43 particles with the inverse-cube repulsion 1/r³ in a periodic 2D cell

43 identical classical particles lie in a periodic cell of area 43, which is a square. They and their images interact by v(r) = 1/r³. Enclose e₀, the least value of the energy per particle e.

Bounds, including those on the frustration, are rounded outwards (lower ones down, upper ones up). Gaps come from the printed bounds.

The edges are 6.557, 6.557, and the wave exp(2πik·x) with indices (n₁ n₂) has k² = q/43, where q = n₁² + n₂². Take Ewald's split v = s + w with s = ∫ exp(−τr²) τ^(1/2) dτ/Γ(3/2) over τ > π, and let a hat denote the Fourier transform. Then e = b + ½ Σ s(r) + ½ Σ m ŵ(k). The first sum is over a particle's partners and images, averaged over particles, and the second over k ≠ 0, with m = |Σ exp(2πik·x)|²/1849. The constant is b = [ŵ(0) − w(0)]/2 = 4.18879. Both sums are nonnegative, so e₀ ≥ 4.188.

A Bravais lattice fits if its reciprocal basis has integer indices with determinant ±43. The best found are:
basis | q | first three r (partners) | ½ Σ s | ½ Σ m ŵ | e, at most
(4 5) (7 −2) | 41, 53 | 0.976 (2), 1.11 (2), 1.161 (2) | 0.18185 | 0.11603 | 4.4867
(1 6) (7 −1) | 37, 50 | 0.928 (2), 1.078 (2), 1.406 (2) | 0.235 | 0.143 | 4.567
(5 −3) (6 5) | 34, 61 | 0.889 (2), 1.191 (2), 1.229 (2) | 0.278 | 0.164 | 4.631
(5 2) (4 −7) | 29, 65 | 0.821 (2), 1.229 (2), 1.381 (2) | 0.444 | 0.240 | 4.873
The best of 304 numerical descents is lower by 0.0187. A particle's nearest partners average 0.33 at 0.94, 5.21 at 1.02–1.11, 0.093 at 1.14, 0.093 at 1.19, 0.093 at 1.24 and 0.093 at 1.31, and its verified energy gives e₀ ≤ 4.4680.

Following Delsarte and Yudin, move a function g(x) = Σ g_k cos(2πk·x)/43 from the first sum to the second. Both stay nonnegative if g lies below s summed over images and g_k ≥ −ŵ(k), and the bound rises by [g₀ − g(0)]/2. Linear programs find g, and Taylor bounds on boxes prove the inequality. Gaps are relative to the 0.279 between b and the upper bound. Unused waves have g_k = 0, so their ½ Σ m ŵ is dropped, which is listed for the best trial on the same scale. The relaxed (dual) optimum can give an unused wave an impossible m ≤ −0.002, and the first with k² < 5.5 is named.
q up to | waves | lower bound | gap | dropped | violated | seconds
13 | 44 | 4.218 | 90% | 39% | m(4 0) = −0.20 | 0.1
26 | 88 | 4.305 | 58% | 38% | m(5 2) = −0.34 | 0.1
45 | 144 | 4.340 | 46% | 25% | m(7 4) = −0.12 | 0.2
90 | 292 | 4.4447 | 8.4% | under 0.1% | m(9 4) = −0.31 | 0.3
144 | 440 | 4.4486 | 7.0% | under 0.1% | m(12 2) = −0.035 | 1.0
212 | 672 | 4.4487 | 6.9% | under 0.1% | m(14 5) = −0.011 | 0.7
So 4.4487 ≤ e₀ ≤ 4.4680.

Some waves of the best certificate, with m averaged over those related by symmetry (uncertified; 0 means zero within the solvers' tolerance):
indices | number | q | k | ŵ | ŵ + g_k | m, relaxed | m, trial
(1 0) | 4 | 1 | 0.152 | 7.45 | 8.12 | 0 | 8×10⁻⁶
(1 1) | 4 | 2 | 0.216 | 5.84 | 6.44 | 0 | 2×10⁻⁵
(2 0) | 4 | 4 | 0.305 | 4.03 | 4.50 | 0 | 4×10⁻⁵
(4 0) | 4 | 16 | 0.610 | 0.864 | 0.889 | 0 | 0.00053
(4 4) | 4 | 32 | 0.863 | 0.171 | 0.0851 | 0 | 3×10⁻⁶
(5 3) | 8 | 34 | 0.889 | 0.142 | 0.0573 | 0 | 0.00078
(6 0) | 4 | 36 | 0.915 | 0.118 | 0.0387 | 0 | 0.0063
(6 1) | 8 | 37 | 0.928 | 0.107 | 0.0303 | 0 | 0.0039
(6 2) | 8 | 40 | 0.964 | 0.0813 | 0.012 | 0 | 0.014
(5 4) | 8 | 41 | 0.976 | 0.0742 | 0.0099 | 0 | 0.0019
(6 3) | 8 | 45 | 1.023 | 0.0516 | 0 | 0.14 | 0.14
(7 0) | 4 | 49 | 1.067 | 0.0361 | 0 | 0.039 | 0.45
(5 5) | 4 | 50 | 1.078 | 0.0331 | 0 | 0.20 | 0.0024
(7 1) | 8 | 50 | 1.078 | 0.0331 | 0 | 0.23 | 0.030
(6 4) | 8 | 52 | 1.100 | 0.0277 | 0 | 0.17 | 0.24
(7 2) | 8 | 53 | 1.110 | 0.0254 | 0 | 0.10 | 0.019
(7 3) | 8 | 58 | 1.161 | 0.0164 | 0.0031 | 0 | 0.018
(6 5) | 8 | 61 | 1.191 | 0.0127 | 0.0070 | 0 | 0.014
(8 0) | 4 | 64 | 1.220 | 0.00979 | 0.0092 | 0 | 0.011
(7 4) | 8 | 65 | 1.229 | 0.00899 | 0.0090 | 0 | 0.0042
(8 1) | 8 | 65 | 1.229 | 0.00899 | 0.0097 | 0 | 0.0001
Over all waves, and from unrounded values, the trial's ½ Σ (ŵ + g_k) m is 46% of the gap, with 5% from (4 0), and its pairs' s − g is the rest.

The infinite triangular crystal has e = 4.4464. This cell provably frustrates it, by between 0.0023 and 0.022 per particle.